The bottom of a frustrated band on an infinite decorated chain of four sites per cell

The operator cᵢ† puts a particle on site i. H is the sum of h over all shifts of the site numbers by multiples of 4. Enclose the lowest one-particle energy E₀ for
  (a) h = (c₁†c₂ + c₂†c₃ − 2c₂†c₅ + c₂†c₆ − c₃†c₄ + c₃†c₅ − 2c₄†c₆ − 2c₄†c₇ + h.c.) + 2c₁†c₁ + 2c₂†c₂ + c₃†c₃ + 2c₄†c₄
  (b) h = (−c₁†c₂ + 2c₂†c₃ + c₂†c₅ + c₂†c₆ + 2c₃†c₄ + c₃†c₅ + c₄†c₆ + 2c₄†c₇ + h.c.) − c₂†c₂ − c₃†c₃
  (c) h = (c₁†c₂ + 2c₂†c₃ + c₂†c₅ + c₂†c₆ + c₃†c₄ + 2c₃†c₅ + c₄†c₆ + c₄†c₇ + h.c.) − c₁†c₁ − c₂†c₂ − c₃†c₃ − c₄†c₄
  (d) h = (−2c₁†c₂ − 2c₂†c₃ − 2c₂†c₅ − c₂†c₆ − 2c₃†c₄ + c₃†c₅ + c₄†c₆ − c₄†c₇ + h.c.) − c₃†c₃

Bounds are rounded outwards (lower ones down, upper ones up). Percentages come from the rounded numbers as printed.

(a) For amplitudes that gain a phase z = exp(ik) per cell, H becomes
  [2, 1 − 2z⁻¹, z⁻¹, 0]
  [1 − 2z, 2 + z + z⁻¹, 1, −2z⁻¹]
  [z, 1, 1, −1 − 2z⁻¹]
  [0, −2z, −1 − 2z, 2]
Making every hopping negative can only lower E₀, as replacing ψ by |ψ| shows. The least ratio Hψ/ψ of any positive ψ is then a lower bound (Barta). With all hoppings negative and z = 1, (5, 8, 6, 6) goes to (−20, −33, −25, −22), so E₀ ≥ −25/6 ≥ −4.17.

With the true signs, and x = cos k in [−1, 1], the leading minors of H + 3 are
  5
  14x + 20 ≥ 6, least at x = −1
  56x + 66 ≥ 10, least at x = −1
  −56x² + 150x + 206 ≥ 0, least at x = −1
The last is never negative and the others are positive, so by Sylvester's criterion E₀ ≥ −3. The determinant reaches 0. The bounds meet, so E₀ = −3.

(b) Now H(z) is
  [0, −1 + z⁻¹, z⁻¹, 0]
  [−1 + z, −1 + z + z⁻¹, 2, z⁻¹]
  [z, 2, −1, 2 + 2z⁻¹]
  [0, z, 2 + 2z, 0]
With all hoppings negative and z = 1, (2, 4, 4, 3) goes to (−12, −27, −26, −20), so E₀ ≥ −27/4 = −6.75.

With the true signs, the leading minors of H + 4.8 are
  4.8
  11.6x + 16.24 ≥ 4.64, least at x = −1
  38.08x + 42.712 ≥ 4.632, least at x = −1
  −92.8x² − 1.536x + 96.2576 ≥ 1.9216, least at x = 1
So E₀ ≥ −4.8. But det(H + 4.7) = −91.2x² − 6.674x + 78.7721 is −19.1019 at x = 1, so a level lies below −4.7.

Hence −4.8 ≤ E₀ ≤ −4.7, a gap of 2.4% of the upper bound's depth below the spectrum's mean (at −1/2). Numerically (uncertified) E₀ ≈ −4.7913, so the upper bound has 91% of the slack.

(c) Now H(z) is
  [−1, 1 + z⁻¹, 2z⁻¹, 0]
  [1 + z, −1 + z + z⁻¹, 2, z⁻¹]
  [2z, 2, −1, 1 + z⁻¹]
  [0, z, 1 + z, −1]
With all hoppings negative and z = 1, (4, 6, 5, 3) goes to (−26, −39, −31, −19), so E₀ ≥ −13/2 = −6.5.

With the true signs, the leading minors of H + 4.8 are
  3.8
  5.6x + 12.44 ≥ 6.84, least at x = −1
  21.28x + 24.872 ≥ 3.592, least at x = −1
  −11.2x² + 51.984x + 66.3936 ≥ 3.2096, least at x = −1
So E₀ ≥ −4.8. But det(H + 4.7) = −10.8x² + 46.546x + 53.8461 is −3.4999 at x = −1, so a level lies below −4.7.

Hence −4.8 ≤ E₀ ≤ −4.7, a gap of 2.7% of the upper bound's depth below the spectrum's mean (at −1). Numerically E₀ ≈ −4.7541, so the upper bound has 54% of the slack.

(d) Now H(z) is
  [0, −2 − 2z⁻¹, z⁻¹, 0]
  [−2 − 2z, −z − z⁻¹, −2, z⁻¹]
  [z, −2, −1, −2 − z⁻¹]
  [0, z, −2 − z, 0]
With all hoppings negative and z = 1, (3, 4, 3, 2) goes to (−19, −28, −20, −13), so E₀ ≥ −7.

With the true signs, the leading minors of H + 5.4 are
  5.4
  −18.8x + 21.16 ≥ 2.36, least at x = 1
  −72.72x + 74.104 ≥ 1.384, least at x = 1
  75.2x² − 352.128x + 281.2016 ≥ 4.2736, least at x = 1
So E₀ ≥ −5.4. But det(H + 5.3) = 74.4x² − 327.854x + 246.7611 is −6.6929 at x = 1, so a level lies below −5.3.

Hence −5.4 ≤ E₀ ≤ −5.3, a gap of 2.0% of the upper bound's depth below the spectrum's mean (at −1/4). Numerically E₀ ≈ −5.3630, so the upper bound has 63% of the slack.